Lower bounds from spin-reflection positivity for a C₁₂H₁₀ hydrocarbon with one square and one hexagon in the Hubbard model

The molecule is C₁₂H₁₀, with the SMILES C=Cc1ccccc1C1=CC=C1. Its 12 carbons, numbered in that order, have one π orbital each, and the 13 bonds are 1–2–…–12, 3–8 and 9–12. The Hamiltonian is H = −t Σ hᵢⱼ + U Σ nᵢ↑nᵢ↓, where hᵢⱼ = Σσ (c†ᵢσ cⱼσ + h.c.) hops along a bond. Here t = 1 and U = 4, so energies are in units of t.

E(M) is the lowest energy of this finite lattice model with 12 π electrons and Sᶻ = M, that is, with total spin at least M. We certify these energies and the spin gap.

Bounds are rounded outwards (lower ones down, upper ones up), unless marked ≈. Differences and percentages come from the printed numbers, and errors marked < are rounded up.

Atoms 1, 3, 5, 7, 9 and 11 form one sublattice, against six in the other, and we start from half the difference, M = 0. Exchange particles and holes for the down spins, with a sign on one sublattice. A state becomes a 924×924 matrix W, indexed by the occupations a of six up electrons and b of six down holes. H acts as L(W) = TW + WT + D∘W, where T is the spinless hopping, ∘ multiplies entries, and D(a, b) = 24 − 4a·b. The cross term is minus a Gram matrix.

Replacing a Hermitian W by |W| can't raise that term and changes no other, so some lowest state has W₀ ⪰ 0 (Lieb). If W ≻ 0 and L(W) ⪰ eW, then E(0) tr(W₀W) = tr(W₀L(W)) ≥ e tr(W₀W). This matrix form of Barta's bound needs only 924×924 factorizations for 853,776 amplitudes. The Hückel levels are ±2.3665, ±1.9363, ±1.4142, ±1.0753, ±0.7030 and 0 (twice). W = 1 has L(W) = 2T, so the lowest six give e ≈ 2×(−7.4953) = −14.9906. The best determinant found gives −5.91128 and a converged Lanczos vector −7.19043. Errors below are measured from the latter, as shares of the correlation energy between the two, 1.27915.

The matrix exp(−βT) is a projected spin-density-wave state, and multiplying its entries by exp(−gD), a Gutzwiller factor, keeps it positive. With tr W² = 1 and δ = 10⁻⁷ added to the diagonal, the largest e and the Rayleigh quotient bracket E(0) (a dash is below −100):

β | g = 0 | g = 0.05 | g = 0.1 | g = 0.2 | g = 0.3
0.3 | [−9.1, −5.4] | [−9.8, −4.9] | [−10.5, −4.3] | [−11.7, −3.2] | [−12.6, −2.3]
0.5 | [−23, −6.22] | [−8.5, −6.1] | [−8.8, −5.8] | [−10.3, −4.7] | [−11.5, −3.5]
0.7 | [−66, −6.0] | [−19, −6.50] | [−8.05, −6.52] | [−9.3, −5.6] | [−10.7, −4.4]
1.5 | [–, −4.5] | [−55, −5.8] | [−21, −6.64] | [−9.8, −6.86] | [−10.1, −5.8]
3 | [–, −3.8] | [−72, −5.3] | [−33, −6.32] | [−19, −6.88] | [−14.6, −6.1]
10 | [–, −3.7] | [–, −5.2] | [−94, −6.24] | [−52, −6.83] | [−37, −6.1]

The best lower bound here, at β = 0.7 and g = 0.1, errs by 67%, and the best upper bound, at β = 3 and g = 0.2, by 24%. The latter state's own lower bound is worse than that of W = 1. Lanczos vectors grown from W = 1 needn't be positive, so δ is tuned for their lower bounds.

steps | least eigenvalue of W | δ | E(0) ≥ | error | E(0) ≤ | error
4 | −0.02 | 0.03 | −9.35 | 169% | −5.970 | 95%
8 | −0.01 | 0.1 | −9.56 | 185% | −6.931 | 20%
12 | −0.004 | 0.03 | −10.39 | 250% | −7.151 | 3.1%
16 | −5×10⁻⁴ | 0.01 | −9.76 | 201% | −7.1865 | 0.31%
24 | −3×10⁻⁵ | 3×10⁻⁴ | −7.87 | 53% | −7.19039 | 0.0031%
32 | −2×10⁻⁶ | 10⁻⁴ | −7.49 | 23% | −7.19043 | <0.0008%

After 94 Lanczos steps, W's eigenvalues begin 0.521, 0.521, 0.234, 0.234 and 0.187. With δ = 10⁻⁹ it proves −7.19044 ≤ E(0) ≤ −7.19043, in 15 s. Other sectors go the same way.

M | size of W | free electrons | E(M) ≥ | E(M) ≤ | E(M) − E(M − 1)
0 | 924 | −14.9906 | −7.1905 | −7.1904 | –
1 | 792 | −14.9906 | −6.9419 | −6.9418 | [0.2485, 0.2487]
2 | 495 | −13.5846 | −6.2796 | −6.2795 | [0.6622, 0.6624]
3 | 220 | −11.4340 | −5.2813 | −5.2812 | [0.9982, 0.9984]
4 | 66 | −8.6056 | −3.9197 | −3.9196 | [1.3615, 1.3617]
5 | 12 | −4.7330 | −2.1472 | −2.1471 | [1.7724, 1.7726]
6 | 1 | 0.0000 | 0.0000 | 0.0000 | [2.1471, 2.1472]

So the ground state is a singlet, and the lowest state of higher spin is 0.2485 to 0.2487 above it, against 0.0000 for free electrons.